Ranking 5 shapes of H₅⁴⁺

Shape I: Sites 1–5 are fixed in the xy plane at (0,1), (1,0), (1,2), (3,0) and (3,2), with x in units of 1.75 and y in units of 1.75√3.
Shape II: Sites 1–5 are fixed at (0,0,1), (0,0,3), (1,1,0), (1,1,2) and (2,2,3), in units of 3.5/√3.
Shape III: Sites 1–5 are fixed at (0,0,1), (1,1,0), (1,3,2), (2,2,1) and (3,1,2), in units of 3.5/√3.
Shape IV: Sites 1–5 are fixed at (0,0,0), (0,0,2), (1,1,1), (1,1,3) and (2,2,4), in units of 3.5/√3.
Shape V: Sites 1–5 are fixed at (0,0,1), (0,1,0), (1,1,1), (2,0,1) and (2,2,1), in units of 3.5/√2.
Each site holds a proton. An electron in ℝ³ has H = −½Δ − Σ Zᵢ/rᵢ in atomic units, Zᵢ being the 5 charges and rᵢ its distances to them. How do I, II, III, IV and V rank by the ground energy E, and by E + U with the nuclear repulsion U?

Bounds are rounded outwards (lower ones down, upper ones up). Differences and the percentage come from the printed bounds.

First, each one's point group, its repulsion, and the upper bound from an atomic orbital exp(−Zᵢrᵢ) on the best site:
I (C₂v): U = 4/3.5 + 4/√36.75 + 2/7 is in [2.08840, 2.08841]. Site 1 feels the potential 2/3.5 + 2/6.06 ≈ 0.901, and gives E ≤ −1.39.
II (Cs): U = 4/3.5 + 2/√(49/3) + 1/√(98/3) + 2/√(134.75/3) + 1/7 is in [2.25396, 2.25397]. Site 4 feels the potential 3/3.5 + 1/4.04 ≈ 1.10, and gives E ≤ −1.60.
III (Cs): U = 4/3.5 + 4/√(98/3) + 2/√(134.75/3) is in [2.14113, 2.14114]. Site 4 feels the potential 3/3.5 + 1/5.72 ≈ 1.03, and gives E ≤ −1.52.
IV (Cs): U = 4/3.5 + 2/√(49/3) + 2/√(134.75/3) + 1/7 + 1/√98 is in [2.18002, 2.18003]. Site 3 feels the potential 2/3.5 + 1/4.04 + 1/6.70 ≈ 0.968, and gives E ≤ −1.46.
V (C₁): U = 5/3.5 + 2/√24.5 + 2/√36.75 + 1/7 is in [2.30540, 2.30541]. Site 3 feels the potential 4/3.5 ≈ 1.14, and gives E ≤ −1.63.

By Lieb's monotonicity theorem, E can't fall if none of the 10 distances shrinks. No matching of equal nuclei does that for any two of I, II, III, IV and V.

Write E = −k²/2. Relative to −½Δ + k²/2, each k/rᵢ has the eigenvalue 1/n on the nth shell of Sturmians (hydrogen orbitals with exponent k) about its site. Raising these to 1/(N+1) past shell N can only strengthen the attraction, and dropping them only weaken it, so finite matrices enclose E (Birman–Schwinger). The table has these enclosures, and how many of the 10 pairs they order.
N | I | II | III | IV | V | by E | by E+U | time
2 | [−2.73, −0.82] | [−2.74, −0.91] | [−2.74, −0.85] | [−2.74, −0.90] | [−2.74, −0.92] | 0 | 0 | 0.1 s
4 | [−1.73, −1.20] | [−1.79, −1.38] | [−1.76, −1.30] | [−1.78, −1.32] | [−1.81, −1.42] | 0 | 0 | 0.2 s
6 | [−1.55, −1.39] | [−1.676, −1.595] | [−1.62, −1.50] | [−1.64, −1.49] | [−1.704, −1.634] | 3 | 0 | 0.4 s
9 | [−1.504, −1.464] | [−1.653, −1.628] | [−1.585, −1.555] | [−1.597, −1.564] | [−1.683, −1.661] | 9 | 3 | 3.4 s

N = 9 leaves open III/IV in E, and I/II, I/III, I/IV, I/V, II/IV, II/V, III/IV in E + U. The ground state is invariant under its point group, and the same shells give a floor ρ under the second invariant level. So an invariant Gaussian trial function with variance σ² has Temple's E ≥ ⟨H⟩ − σ²/(ρ − ⟨H⟩).
I: 224 functions (11 s) give E ≤ ⟨H⟩ ≤ −1.488392 and σ² ≤ 4.08×10⁻⁵; with ρ = −1.35, E(I) ≥ −1.488392 − 4.08×10⁻⁵/0.138392 ≥ −1.48869.
II: 410 functions (15 s) give E ≤ ⟨H⟩ ≤ −1.643050 and σ² ≤ 3.04×10⁻⁵; with ρ = −1.47, E(II) ≥ −1.643050 − 3.04×10⁻⁵/0.17305 ≥ −1.64323.
III: 359 functions (12 s) give E ≤ ⟨H⟩ ≤ −1.573087 and σ² ≤ 2.18×10⁻⁵; with ρ = −1.44, E(III) ≥ −1.573087 − 2.18×10⁻⁵/0.133087 ≥ −1.57326.
IV: 410 functions (22 s) give E ≤ ⟨H⟩ ≤ −1.584575 and σ² ≤ 5.01×10⁻⁵; with ρ = −1.46, E(IV) ≥ −1.584575 − 5.01×10⁻⁵/0.124575 ≥ −1.58498.
V: 565 functions (25 s) give E ≤ ⟨H⟩ ≤ −1.674235 and σ² ≤ 2.72×10⁻⁵; with ρ = −1.47, E(V) ≥ −1.674235 − 2.72×10⁻⁵/0.204235 ≥ −1.67437.

With the best bounds above, the differences in E are II − V in [0.03100, 0.03132], IV − II in [0.05807, 0.05866], III − IV in [0.01131, 0.01190] and I − III in [0.08439, 0.08487]. So V < II < IV < III < I. The widest enclosure is 0.22% of the least difference between V and I, 0.185545. The single orbitals wrongly put III below IV. The differences in E + U are IV − III in [0.02698, 0.02759], I − IV in [0.00425, 0.00498], II − I in [0.01071, 0.01121] and V − II in [0.02011, 0.02045]. So III < IV < I < II < V. III beats I and IV beats I in spite of more repulsion.